12 repelling beads joined by 11 springs into a tree

Classical beads a to l move in three dimensions. Each of the springs ab, bc, bl, cd, cf, cg, ch, ci, cj, ck, de has the energy r²/2, and each of the 66 pairs of beads adds 1/r², r being their distance. Springs can cross. Enclose the lowest energy E₀.

Bounds are rounded outwards (lower ones down, upper ones up), the best c down, and energies in other dimensions up. Unless stated otherwise, gaps come from the printed bounds.

For any w > 0, 1/r² ≥ m(w) − wr²/2 with m = √(2w), and equality at w = 2/r⁴. Giving each pair a weight w leaves Σ m(w) plus a quadratic form in the positions, with the matrix Ω = L − L(w), where L is the springs' graph Laplacian and L(w) that of the weights. So Ω ⪰ 0 proves E₀ ≥ Σ m(w).

Equal weights. The degrees are 1, 3, 8, 2, 1, 1, 1, 1, 1, 1, 1, 1, and det(λ − L) = λ(λ − 1)⁶(λ⁵ − 16λ⁴ + 77λ³ − 136λ² + 74λ − 12). Its lowest nonzero root, 0.3081, must cover the eigenvalue 12w of L(w), so w = 0.02567 (rounded down) and E₀ ≥ 14.95.

Paths. There are 11, 32, 21, 2 pairs at graph distances D = 1, 2, 3, 4. Try w = c/D⁴. By Cauchy–Schwarz a pair's r² is at most D times the sum of r² along a shortest path, so it loads each spring there by c/D³, shared equally among such paths. The loads, divided by c, are
bc: 1 + 9/8 + 15/27 + 2/64 = 2.7118
cd: 1 + 8/8 + 9/27 + 2/64 = 2.3646
cf cg ch ci cj ck: 1 + 7/8 + 3/27 = 1.9861
ab bl: 1 + 2/8 + 7/27 + 1/64 = 1.5249
de: 1 + 1/8 + 7/27 + 2/64 = 1.4155
Loads up to 1 keep Ω ⪰ 0, so c ≈ 0.3688. The unrounded c gives m ≈ 0.8588, 0.2147, 0.0954, 0.0537 and E₀ ≥ 18.42. Testing Ω directly allows c = 0.5249, for 21.98.

Free weights. E is convex in the Gram matrix of the beads, so its minimum in 11 dimensions is easy to find, and its unrounded distances give the best w, here rounded down.
pairs | D | r | w | m | r in 3D
ab bl | 1 | 1.351 | 0.6 | 1.0954 | 1.36
bc | 1 | 1.792 | 0.194 | 0.6229 | 1.88
cd | 1 | 1.653 | 0.267 | 0.7308 | 1.72
cf cg ch ci cj ck | 1 | 1.509 | 0.386 | 0.8786 | 1.51–1.55
de | 1 | 1.301 | 0.697 | 1.1807 | 1.31
ac cl | 2 | 2.894 | 0.0285 | 0.2387 | 3.00–3.01
al | 2 | 1.955 | 0.136 | 0.5215 | 1.90
bd | 2 | 2.784 | 0.0332 | 0.2577 | 3.46
bf bg bh bi bj bk | 2 | 2.531 | 0.0487 | 0.3121 | 2.02–3.25
ce | 2 | 2.954 | 0.0262 | 0.2289 | 3.03
df dg dh di dj dk | 2 | 2.382 | 0.0621 | 0.3524 | 1.88–3.06
fg fh fi fj fk gh gi gj gk hi hj hk ij ik jk | 2 | 2.258 | 0.0769 | 0.3922 | 1.76–2.92
ad dl | 3 | 3.728 | 0.0103 | 0.1435 | 4.50–4.51
af ag ah ai aj ak fl gl hl il jl kl | 3 | 3.470 | 0.0137 | 0.1655 | 2.78–4.32
be | 3 | 3.915 | 0.00851 | 0.1305 | 4.73
ef eg eh ei ej ek | 3 | 3.487 | 0.0135 | 0.1643 | 2.88–4.32
ae el | 4 | 4.725 | 0.00401 | 0.0896 | 5.73–5.74
Ω has the diagonal 0.139, 1.272, 5.14, 0.61, 0.179, 0.078, 0.078, 0.078, 0.078, 0.078, 0.078, 0.139, and exact elimination finds only the positive pivots 0.139, 0.121, 0.800, 0.415, 0.0007, 0.0008, 0.0008, 0.0007, 0.0007, 0.0007, 0.0006. So E₀ ≥ 24.92. Weights of 14 digits (0.01 s) give 24.94, and with the best of 150 descents in 3D,
24.94 ≤ E₀ ≤ 25.97.

Relative to the upper bound, the gap is 42% with equal weights, 29% with paths, 15% with the best c and 4.0% with free weights. The relaxed optimum spans 8 dimensions (numerically), with Σx² = 19.8, 8.60, 2.55, 2.55, 2.55, 2.55, 2.55, 1.91 along its principal axes. The trial has Σx² = 30.7, 8.29, 7.80. Of the gap, from unrounded values, 0.1% is the quadratic form Ω, and the tangents lose 99.9%, led by the rows of fg (54.7%), df (13.3%) and bf (10.3%). The best energies found in 1D (45.15) and in 2D (28.49) obey the same bound.